Inner projections for two charged anyons with statistics parameter 1/5 in a trap

Two anyons in a plane gain the phase exp(iπα), α = 1/5, on exchange, and their wavefunction vanishes at contact. They have H = ½(p₁² + p₂² + r₁² + r₂²) + V in oscillator units, with V = 0.8/r at distance r. E is the second level with relative angular momentum −2 + α and an unexcited centre of mass.

Bounds are rounded outwards (lower ones down, upper ones up). Gaps come from the printed numbers.

Write the state as f(r) times the free r^(9/5) exp(−r²/4). On f, H = 19/5 + K + V, and means ⟨…⟩ have the weight r^(23/5) exp(−r²/2). Here Krᵏ = k rᵏ − k(k + 18/5) rᵏ⁻², so Kr = −(23/5)/r + r and Kr² = −56/5 + 2r². Its levels are 0, 2, 4, 6, … ⟨Krᵏ⟩ = 0 and ⟨r⟩ = μ = √2 Γ(33/10)/Γ(14/5) ≈ 2.263629 give ⟨r⁻¹⟩ = (5/23)μ, ⟨r²⟩ = 28/5, ⟨r³⟩ = (33/5)μ, ⟨r⁴⟩ = 1064/25 and ⟨r⁵⟩ = (1419/25)μ.

Schwarz's inequality gives V ≥ |g⟩⟨g|/⟨g²/V⟩ for any g. Choosing g = (K − ε)f makes this weaker repulsion solvable: it lifts as many of K's levels above ε as the quadratic form G = ⟨fg⟩ + ⟨g²/V⟩ has negative directions. Try f = 1 − (5/28)r², with Kf = 2 − (5/14)r² and 1/V = r/0.8:
⟨f²⟩ = ⟨1 − (5/14)r² + (25/784)r⁴⟩ = 1 − 2 + 19/14 = 5/14
⟨rf²⟩ = ⟨r − (5/14)r³ + (25/784)r⁵⟩ = μ − (33/14)μ + (1419/784)μ = (355/784)μ.
So G ≈ 1.2812(ε − 2)² − 0.35714(ε − 2), negative from 2.000 to 2.279. Hence E − 19/5 ≥ 2.278.

At ε = 2.347, one of two levels must be lifted:
f = 1 + 0.37r − 0.32r²
g = −1.702/r + 1.237 − 0.49839r + 0.11104r²
⟨fg⟩ ≈ ⟨−1.702/r + 0.60726 + 0.50394r − 0.4692043r² + 0.2005696r³ − 0.0355328r⁴⟩ ≈ −0.23287
⟨g²/V⟩ ≈ ⟨3.621005/r − 5.263435 + 4.033361r − 2.013746r² + 0.6538819r³ − 0.1383531r⁴ + 0.01541235r⁵⟩ ≈ 0.23238.
G ≈ −0.00049 < 0, so E − 19/5 ≥ 2.347. Bazley's projection on 2, 3, 4, 8 and 16 of K's eigenfunctions gives 2.304, 2.335, 2.3442, 2.3515 and 2.35305.

Building f from the first n of 1, r, r², …, with Rayleigh–Ritz in the same, encloses E − 19/5. Gaps are relative to V's shift of this level, about 0.353.
n | lower | upper | gap | time
3 | 2.3477 | 2.3540 | 1.8% | 10 ms
4 | 2.353394 | 2.353445 | 0.014% | 10 ms
6 | 2.353441860 | 2.353441904 | 1.2×10⁻⁵% | 20 ms
So 6.153441860 ≤ E ≤ 6.153441904.